The order of the low levels of LiHe₃⁷⁺ (line with spacings R, 3R/2 and R, R = 1 bohr)

Two electrons move in the continuum around fixed nuclei: Li, He(1), He(2) and He(3) lie on a line in that order, with spacings R, 3R/2 and R, where R = 1. In atomic units Ĥ = h₁ + h₂ + 1/r₁₂, with h = −∇²/2 − 3/r_Li − 2/r_He(1) − 2/r_He(2) − 2/r_He(3). Energies omit the nuclear repulsion, 4/1 + 6/1 + 4/1.5 + 4/2.5 + 6/2.5 + 6/3.5 ≈ 18.381. The point group is C∞v, of whose rotations about the z axis only multiples of 45° are used to sort the states. Levels are numbered 1¹Σ⁺, 2¹Σ⁺, … in each sector. How much of their order can be proved?

Bounds are rounded outwards (lower ones down, upper ones up). Gaps come from the printed numbers.

The states of h below −2.65 are counted by the eigenvalues above 1 of its Birman–Schwinger kernel. Expanding that in 1540 Sturmians, with a bound on the rest, shows that eigenvalue number 16 is at most 0.979, so there are only 15: 7×σ + 3×π + δ. Gaussian orbitals |i⟩ approximate those, and 5×σ + 3×π more allow for correlation. Bounds on their residuals prove h ≥ Σ eᵢ|i⟩⟨i| − 2.65(1 − P), where P projects on all 26. These are the main ones used below, with their radius about the centre of charge, their mean inverse distance from each kind of centre (which shows where they sit) and their e:

orbital | √⟨r²⟩ | ⟨1/r_Li⟩ | ⟨1/r_He(1)⟩ | ⟨1/r_He(2)⟩ | ⟨1/r_He(3)⟩ | e
1σ | 1.45 | 2.62 | 1.39 | 0.46 | 0.31 | −8.154
2σ | 1.30 | 0.59 | 0.83 | 1.80 | 1.10 | −6.684
3σ | 1.32 | 1.20 | 1.67 | 0.87 | 0.78 | −5.989
4σ | 1.79 | 0.49 | 0.73 | 1.24 | 1.64 | −4.635

Without repulsion a configuration has its bare energy, the sum of its e. A state with an electron outside P is only known to lie above −8.154 − 2.65 = −10.804, a ceiling on every bound from these orbitals. Bazley's projection restores part of the repulsion: by Cauchy–Schwarz, 1/r₁₂ is at least the operator that is (Q r₁₂ Q)⁻¹ on a set Q of configurations and 0 elsewhere, so that replacement lowers every level. Here Q holds all 676 products, and the true Ĥ in the same space gives upper bounds (18 s). Each gap is relative to the level's distance below the one-electron ion at −8.150.

level | leading configuration (uncertified) | its bare energy | lower | upper | gap
1¹Σ⁺ | (1σ)² 89% | −8.154 − 8.154 = −16.308 | −14.924 | −14.818 | 1.6%
1³Σ⁺ | 1σ 2σ 96% | −8.154 − 6.684 = −14.838 | −14.377 | −14.362 | 0.24%
2¹Σ⁺ | 1σ 2σ 82% | −8.154 − 6.684 = −14.838 | −14.314 | −14.282 | 0.52%
2³Σ⁺ | 1σ 3σ 94% | −8.154 − 5.989 = −14.143 | −13.400 | −13.373 | 0.52%
3¹Σ⁺ | 1σ 3σ 71% | −8.154 − 5.989 = −14.143 | −13.050 | −12.936 | 2.4%
4¹Σ⁺ | (2σ)² 81% | −6.684 − 6.684 = −13.368 | −12.473 | −12.423 | 1.2%
3³Σ⁺ | 1σ 4σ 96% | −8.154 − 4.635 = −12.789 | −12.333 | −12.312 | 0.50%
5¹Σ⁺ | 1σ 4σ 77% | −8.154 − 4.635 = −12.789 | −12.224 | −12.140 | 2.1%
4³Σ⁺ | 2σ 3σ 98% | −6.684 − 5.989 = −12.673 | −12.133 | −12.110 | 0.58%

The same calculation puts every other level at −11.725 or above, so exactly 5·1 + 4·3 = 17 states lie lower, counting each level's spin and spatial degeneracy. The proved order is 1¹Σ⁺ < 1³Σ⁺ < 2¹Σ⁺ < 2³Σ⁺ < 3¹Σ⁺ < 4¹Σ⁺ < 3³Σ⁺ < 5¹Σ⁺ < 4³Σ⁺.

Separate Temple–Lehmann bounds with correlated Gaussians, listed only where they beat Bazley's and at least halve the gap, narrow 1¹Σ⁺ to [−14.827347, −14.826444], 1³Σ⁺ to [−14.363496, −14.362819], 2³Σ⁺ to [−13.3789, −13.3752] and 3³Σ⁺ to [−12.3246, −12.3147].

Where one configuration makes up at least half of both a triplet and a singlet of the same symmetry, the best of these enclosures test Hund's rule. The means are those of the pure configuration in each spin:

configuration | levels | ⟨r₁₂⟩ | ⟨1/r₁₂⟩ | singlet − triplet | lower level
1σ 2σ | 1³Σ⁺, 2¹Σ⁺ | 2.31, 2.20 | 0.502, 0.645 | [0.048819, 0.081496] | triplet
1σ 3σ | 2³Σ⁺, 3¹Σ⁺ | 1.69, 1.44 | 0.766, 1.25 | [0.3252, 0.4429] | triplet
1σ 4σ | 3³Σ⁺, 5¹Σ⁺ | 2.73, 2.70 | 0.459, 0.537 | [0.0907, 0.1846] | triplet